Bounds from closed walks for the Hubbard model on the Bernal bilayer of honeycomb lattices at n = 1

Spin-½ electrons move on an infinite two-dimensional lattice with sites A, B, C and D in each cell. Each cell's bonds, with the far end's cell offset in brackets, are of two types:
  α (in the layers): A–B, C–D, B–A(1,0), D–C(1,0), B–A(0,1), D–C(0,1)
  β (between the layers): B–C
Coordination numbers are 3 for A and D, and 4 for B and C.

  H = −Σ_bonds t T_ij + Σ_sites U d_i,

with T_ij = Σ_σ (c†_iσ c_jσ + h.c.), n_i = n_i↑ + n_i↓ and d_i = n_i↑ n_i↓. Here t = 1 and U = 1. There is n = 1 electron per site, and e is the ground-state energy per site. What do closed walks prove about e and ⟨d⟩?

Bounds are rounded outwards (lower ones down, upper ones up). Gaps come from the printed bounds, as does the percentage after “at least”, which is rounded down.

The Langer–Mattis bound. The lattice is bipartite, with A and C on one side and B and D on the other, so averaging over particle–hole conjugation makes every ⟨n_iσ⟩ = ½. Then b_iσ = (2n_i,−σ − 1)c_iσ has {b, b†} = 1 and ⟨{c, b†}⟩ = 0, so c and b obey Pauli's principle as two orbitals would. Since d = (c†b + b†c)/4 + n_σ/2, H is quadratic in them apart from U/4 per site, and a level ε of the hopping matrix gives the block [[ε, 0.125], [0.125, 0]] for each spin. Filling the negative levels gives
  e ≥ 0.25 − avg √(ε² + 0.0625),
where avg is the mean over that matrix's spectrum. The Fermi sea in a staggered magnetic field ±Δ has ⟨d_i⟩ = ¼ − m_i², m_i being its staggered shift of ⟨n_i↑⟩. With |U|m² ≥ 2Δm − Δ²/|U|,
  e ≤ 0.25 + Δ² − avg √(ε² + Δ²).

At wave vector k the levels solve ε⁴ − (7 + 4 cos k₁ + 4 cos k₂ + 4 cos(k₁ − k₂))ε² + 15 + 16 cos k₁ + 16 cos k₂ + 2 cos 2k₁ + 4 cos(k₁ + k₂) + 16 cos(k₁ − k₂) + 2 cos 2k₂ + 4 cos(2k₁ − k₂) + 4 cos(k₁ − 2k₂) + 2 cos(2k₁ − 2k₂) = 0. Let w count the walks of j steps to each site. Then Σw², averaged over the start, is M_2j = avg ε^2j.
  From A (and likewise D), by j:
    1: 1 on B(−1,0), B(0,−1), B. Σw² = 3.
    2: 3 on A; 1 on A(−1,0), C(−1,0), A(−1,1), A(0,−1), C(0,−1), C, A(0,1), A(1,−1), A(1,0). Σw² = 18.
    3: 6 on B(−1,0), B(0,−1), B; 2 on B(−1,−1), D(−1,−1), D(−1,0), B(−1,1), D(0,−1), B(1,−1); 1 on B(−2,0), D(−2,0), B(−2,1), B(0,−2), D(0,−2), D, B(0,1), B(1,−2), B(1,0). Σw² = 141.
    4: 18 on A; 11 on 3 sites; 9 on 6 sites; 4 on 3 sites; 2 on 12 sites; 1 on 6 sites. Σw² = 1275.
    5: 47 on 3 sites; 26 on 3 sites; 24 on 3 sites; 15 on 3 sites; 14 on 6 sites; 6 on 6 sites; 3 on 6 sites; 2 on 9 sites; 1 on 6 sites. Σw² = 12546.
    6: 141 on A; 114 on 3 sites; 85 on 6 sites; 62 on 3 sites; 37 on 6 sites; 30 on 6 sites; 18 on 6 sites; 9 on 6 sites; 6 on 3 sites; 3 on 18 sites; 1 on 6 sites. Σw² = 130071.
  From B (and likewise C), by j:
    1: 1 on A, C, A(0,1), A(1,0). Σw² = 4.
    2: 4 on B; 1 on B(−1,0), D(−1,0), B(−1,1), B(0,−1), D(0,−1), D, B(0,1), B(1,−1), B(1,0). Σw² = 25.
    3: 7 on C; 6 on A, A(0,1), A(1,0); 2 on C(−1,0), A(−1,1), C(−1,1), C(0,−1), C(0,1), A(1,−1), C(1,−1), C(1,0), A(1,1); 1 on A(−1,0), A(−1,2), A(0,−1), A(0,2), A(2,−1), A(2,0). Σw² = 199.
    4: 25 on B; 11 on 9 sites; 4 on 3 sites; 2 on 12 sites; 1 on 6 sites. Σw² = 1816.
    5: 58 on C; 47 on 3 sites; 28 on 6 sites; 24 on 3 sites; 14 on 6 sites; 6 on 6 sites; 3 on 12 sites; 2 on 3 sites; 1 on 6 sites. Σw² = 17941.
    6: 199 on B; 114 on 3 sites; 113 on 6 sites; 62 on 3 sites; 37 on 6 sites; 36 on 6 sites; 21 on 6 sites; 9 on 6 sites; 6 on 3 sites; 3 on 18 sites; 1 on 6 sites. Σw² = 186133.
So M_2 = (2 × 3 + 2 × 4)/4 = 3.5, M_4 = (2 × 18 + 2 × 25)/4 = 21.5, M_6 = (2 × 141 + 2 × 199)/4 = 170, M_8 = (2 × 1275 + 2 × 1816)/4 = 1545.5, M_10 = 15243.5 and M_12 = 158102.

In x = ε², the square root has negative even derivatives and positive odd ones. So Gauss's quadrature overestimates its mean, and Radau's, with an extra node at x = 0, underestimates it.
  One Gauss node, at M_2: e ≥ 0.25 − √(3.5 + 0.0625) ≥ −1.6375.
  One Radau node, at M_4/M_2 = 43/7 with weight M_2²/M_4 = 49/86, and Δ = 0.24: 0.25 + 0.0576 − (37/86) × 0.24 − (49/86)√(43/7 + 0.0576) gives e ≤ −1.2144.
More nodes are zeros of the orthogonal polynomials P_(j+1) = εP_j − a_j P_(j−1), with a_j = 3.5, 37/14, 1062/259, 19460/6549, 158471/49206, ≈2.9995. Numbers marked ≈ are rounded from exact fractions, which the later steps use. An equation with ≈ has rounded coefficients, and the nodes solve the exact one. Each sum is of weight × square root, and its bound is certified from unrounded values.
  Gauss, to M_6: 37x² − 379x + 531 = 0 at 1.67493 and 8.56831; 0.73524 × 1.31812 + 0.26476 × 2.93782 ≈ 1.74695, so e ≥ −1.4970.
  Radau, to M_8, Δ = 0.15: 177x² − 2339x + 5771 = 0 at 3.28282 and 9.93187; 0.24086 × 0.15000 + 0.60756 × 1.81805 + 0.15158 × 3.15505 ≈ 1.61895, so e ≤ −1.3464.
  Gauss, to M_10: 278x³ − 4569x² + 18235x − 12849 = 0 at 0.89400, 4.82394 and 10.71731; 0.48712 × 0.97801 + 0.41270 × 2.21053 + 0.10018 × 3.28326 ≈ 1.71761, so e ≥ −1.4677.
  Radau, to M_12, Δ = 0.11: x³ − 19.435x² + 105.23x − 144.02 ≈ 0 at 2.08591, 6.18394 and 11.16494; 0.16356 × 0.11000 + 0.49802 × 1.44845 + 0.26445 × 2.48918 + 0.07397 × 3.34321 ≈ 1.64491, so e ≤ −1.3828.
Walks of 16 steps give −1.4580 ≤ e ≤ −1.3981, and of 24 steps give −1.4524 ≤ e ≤ −1.4117, and of 32 steps give −1.4510 ≤ e ≤ −1.4165, in <0.1 s. By Radau's rule the lower formula is at most −1.4491.

Anderson's bound instead spreads one cell of H − μN over equivalent terms of an operator h on the sites A00 B00 C00 A01 B01 A10, numbered from 1, and takes its lowest level over all particle numbers. Sites are named by position, so B10 is site B of cell (1,0). The best weights, at μ = 0.5, round to
  h = −3.71(T_12 + T_26)/2 − 2.13 T_24 − 0.16 T_45 − T_23 + 2 d_4 + 2.23 d_2 − 0.23 d_5 − n_4 − 1.12 n_2 + 0.12 n_5.
With 0, 1, 2, … electrons the lowest levels are about 0.00, −4.32, −7.99, −8.408, −8.408, −8.408, −8.408, −8.408, −8.406, −8.398, −7.98, −4.31, 0.00. The proved minimum gives e ≥ [−8.4077 + 0.5 × 4]/4 ≥ −1.6020. A separate certificate, not shown, has less rounded coefficients, and its own minimum over all particle numbers gives −1.6013.
Below, U varies, and the best bounds' gap is relative to |upper bound|.
U | Langer–Mattis | cluster | upper bound | gap
0.25 | −1.6137 | −1.7501 | −1.6032 | 0.65%
0.5 | −1.5563 | −1.6990 | −1.5409 | 1.0%
1 | −1.4510 | −1.6013 | −1.4165 | 2.4%
2 | −1.2723 | −1.4224 | −1.1694 | 8.8%
4 | −1.0067 | −1.1202 | −0.7656 | 31%
The cluster is better in no row. At large U the two formulas tend to −7/|U| and −3.5/|U|.

At U = 1, a Hartree–Fock state with no appreciable local spins and about equal densities on equivalent sites improves the upper bound to −1.4215, so at least 14% of the gap between the two 32-step bounds lies on the upper side. Thus −1.4510 ≤ e ≤ −1.4215. The lower bound comes from walks of 32 steps, by a separate certificate that is not shown. Since e is concave in U with slope ⟨d⟩, the chord to U = 2 gives ⟨d⟩ ≥ (−1.2723 + 1.4215)/1 ≥ 0.149, and that to U = 0 gives ⟨d⟩ ≤ (−1.4215 + 1.6745)/1 ≤ 0.253, no better than the obvious ¼. The bound −1.6745 at U = 0 is from the same Gauss rule. Uncertified, the 32-step lower bound's slope is 0.199, and the best trial state has 0.250.